Is there a complete gap above band 2 of a base-centred orthorhombic lattice with space group Ccc2?

An atom in the infinite continuum has H = −∇² + V with

V = −4 cos x cos y − 8 sin x sin y cos z + 3 sin 2z.

The coordinates are the phases bᵢ·r of the conventional cell's reciprocal basis, so ∇² = ∂x² + 1.5∂y² + 2∂z², with energies in units of ħ²b₁²/2m. Reciprocal vectors G = (h, j, l) have integer entries with h + j even, and |G|² = h² + 1.5j² + 2l². Bound Δ = min E₃(k) − max E₂(k), over the whole Brillouin zone of the primitive cell.

Bounds are rounded outwards (lower ones down, upper ones up), and squared distances are rounded up. Percentages and bounds on Δ come from the printed numbers, unless marked “before rounding” or “by slope”.

Term by term V ≥ −(4×1 + 8×1 + 3×1) = −15, and subdividing the cell proves V ≥ v = −9.56. Treated as separate oscillators (uncertified), the wells give Δ ≈ 2.7.

well at (in units of π) | per primitive cell | V | curvatures κ | quanta √(2κ) | lowest level
(1/2, 1/2, 1.85) | 2 | −9.56 | 3.72, 14.2, 33.5 | 2.73, 5.33, 8.19 | −1.44

Symmetry and time reversal leave 1/8 of the zone, a polyhedron with corners Γ = (0, 0, 0), (0, 0, 1/2), (1, 0, 0), (1, 1/6, 0), (0, 5/6, 0), (1, 0, 1/2), (1, 1/6, 1/2) and (0, 5/6, 1/2), where |k|² ≤ 37/24. Plane waves up to a cutoff give upper bounds. On the rest H(k) ≥ d(G) = (|G| − |k|max)² − 9.56. If every d exceeds −0.2, subtracting Σ V|G⟩⟨G|V/(d + 0.2) over them (Schur) gives a lower matrix, whose levels below −0.2 are lower bounds at every k. Where a coarse search puts the edges, the two matrices give:

G² up to | waves | least d | E₂ at (1, 0, 0) | E₃ at (1, 0, 0)
8 | 29 | (√10 − 1.24)² − 9.56 ≈ −5.9 | ≤ −1.305, no lower bound | ≤ −1.121, no lower bound
14.5 | 73 | (√16 − 1.24)² − 9.56 ≈ −1.9 | ≤ −2.216, no lower bound | ≤ −1.958, no lower bound
24.5 | 159 | (√26 − 1.24)² − 9.56 ≈ 5.3 | [−2.451, −2.385] | [−2.043, −1.997]
36 | 267 | (√38 − 1.24)² − 9.56 ≈ 14.7 | [−2.4067, −2.4028] | [−2.0118, −2.0105]
50.5 | 441 | (√52.5 − 1.24)² − 9.56 ≈ 26.5 | [−2.40482, −2.40438] | [−2.01121, −2.01107]

With 441 waves, the symmetry points and corners (not all listed) show that Δ ≤ −2.011 + 2.405 = 0.394:

k | levels for V = 0 | lower bands, roughly | E₂ | E₃
Γ | 0, 2 (×2) | −2.95 | [−2.544, −2.543] | [−0.416, −0.415]
(0, 0, 1/2) | 1/2 (×2), 3 (×8) | −2.76 | [−2.760, −2.759] | [−0.301, −0.299]
(1/2, 1/2, 0) | 5/8 (×2), 21/8 (×6) | −2.79 | [−2.464, −2.462] | [−1.614, −1.612]
(1, 0, 0) | 1 (×2), 3/2 (×2) | −2.49 | [−2.405, −2.404] | [−2.012, −2.011]
(1/2, 1/2, 1/2) | 9/8 (×4) | −2.74 | [−2.458, −2.456] | [−1.703, −1.702]

In between, use that H(k) − |k|² is affine in k. Cut the domain into six cells and freeze the two lowest states of each centre. Their top Ritz value is at least E₂ and convex in k, so the corners prove E₂ ≤ −1.624:

corners | top Ritz value there
Γ, (0, 0, 1/2), (1, 0, 1/2), (1, 1/6, 1/2) | −2.058, −2.533, −2.096, −2.019
Γ, (0, 0, 1/2), (1, 1/6, 1/2), (0, 5/6, 1/2) | −2.088, −2.563, −1.756, −1.889
Γ, (1, 0, 0), (1, 0, 1/2), (1, 1/6, 1/2) | −1.902, −2.153, −2.170, −2.112
Γ, (1, 0, 0), (1, 1/6, 0), (1, 1/6, 1/2) | −1.921, −2.270, −2.262, −1.995
Γ, (1, 1/6, 0), (0, 5/6, 0), (0, 5/6, 1/2) | −2.085, −1.624, −2.170, −1.927
Γ, (1, 1/6, 0), (1, 1/6, 1/2), (0, 5/6, 1/2) | −2.001, −1.947, −1.947, −1.684

For E₃, cut the domain afresh, and in each cell add to the lower matrix a large multiple of the projector on the centre's two lowest states. That has rank two, so the least eigenvalue μ is still at most E₃. For any point c, μ − |k − c|² is concave in k, so its least value at the corners bounds the whole cell. With rounded entries this gives E₃ ≥ −2.494:

corners | μ there | c | squared distance to c | least difference
Γ, (0, 0, 1/2), (1, 0, 1/2), (1, 1/6, 1/2) | −0.440, −0.357, −1.890, −1.997 | (1, 1/6, 1/2) | 1.542, 1.042, 0.042, 0 | −1.997
Γ, (0, 0, 1/2), (1, 1/6, 1/2), (0, 5/6, 1/2) | −0.433, −0.330, −2.018, −1.750 | (0.58, 0.45, 0.5) | 1.141, 0.641, 0.297, 0.557 | −2.315
Γ, (1, 0, 0), (1, 0, 1/2), (1, 1/6, 1/2) | −0.583, −2.095, −1.817, −1.853 | (1, 0.05, 0.14) | 1.043, 0.043, 0.263, 0.280 | −2.138
Γ, (1, 0, 0), (1, 1/6, 0), (1, 1/6, 1/2) | −0.677, −2.107, −2.041, −1.831 | (1, 0.04, 0.12) | 1.032, 0.032, 0.053, 0.313 | −2.144
Γ, (1, 1/6, 0), (0, 5/6, 0), (0, 5/6, 1/2) | −0.545, −2.097, −1.933, −1.762 | (0.55, 0.47, 0.16) | 0.686, 0.392, 0.552, 0.732 | −2.494
Γ, (1, 1/6, 0), (1, 1/6, 1/2), (0, 5/6, 1/2) | −0.624, −2.060, −1.864, −1.779 | (0.56, 0.46, 0.22) | 0.728, 0.420, 0.480, 0.680 | −2.480

Conversely, E₂ ≥ −2.40482 at (1, 0, 0) and E₃ ≤ −2.01107 there too, so Δ ≤ 0.39375. The slack is the distance to that, as a share of its size. Now bisect the worst cell repeatedly, each half keeping its parent's bound if that is better. Here the corner values and distances aren't rounded. For comparison, the last column uses only that √(E + 9.56) has slope at most 1 in k, with at least as many cells.

cells | max E₂ ≤ | min E₃ ≥ | Δ ≥ | slack | time | Δ ≥, by slope
6 + 6 | −1.624 | −2.490 | −0.866 | 320% | 2.8 s | −8.995
8 + 8 | −1.756 | −2.434 | −0.678 | 272% | 4.3 s | −8.254
40 + 40 | −2.185 | −2.060 | 0.125 | 68% | 29 s | −4.280
200 + 200 | −2.352 | −2.012 | 0.340 | 14% | 150 s | −2.195
800 + 200 | −2.4035 | −2.0118 | 0.3917 | 0.52% | 220 s | −1.041

So 0.3917 ≤ Δ ≤ 0.39375, and the gap is complete. Before rounding, the cutoff's uncertainty in the two levels behind the upper bound makes up 29% of this interval. Discarding the cells whose bounds rule them out puts the minimum within 0.092 of (1, 0, 0), up to symmetry. The oscillator estimate is about 6.9 times the gap.

The same proof at other depths gives:

V scaled by | max E₂ | min E₃ | Δ
0.25 | [1.213, 1.251] | [0.848, 0.862] | [−0.403, −0.351]
0.5 | [0.159, 0.222] | [0.115, 0.126] | [−0.107, −0.033]
0.75 | [−1.043, −1.002] | [−1.012, −1.009] | [−0.010, 0.034]
1 | [−2.40482, −2.4035] | [−2.0118, −2.01107] | [0.3917, 0.39375]

The gap opens between 0.5 and 1 times this depth.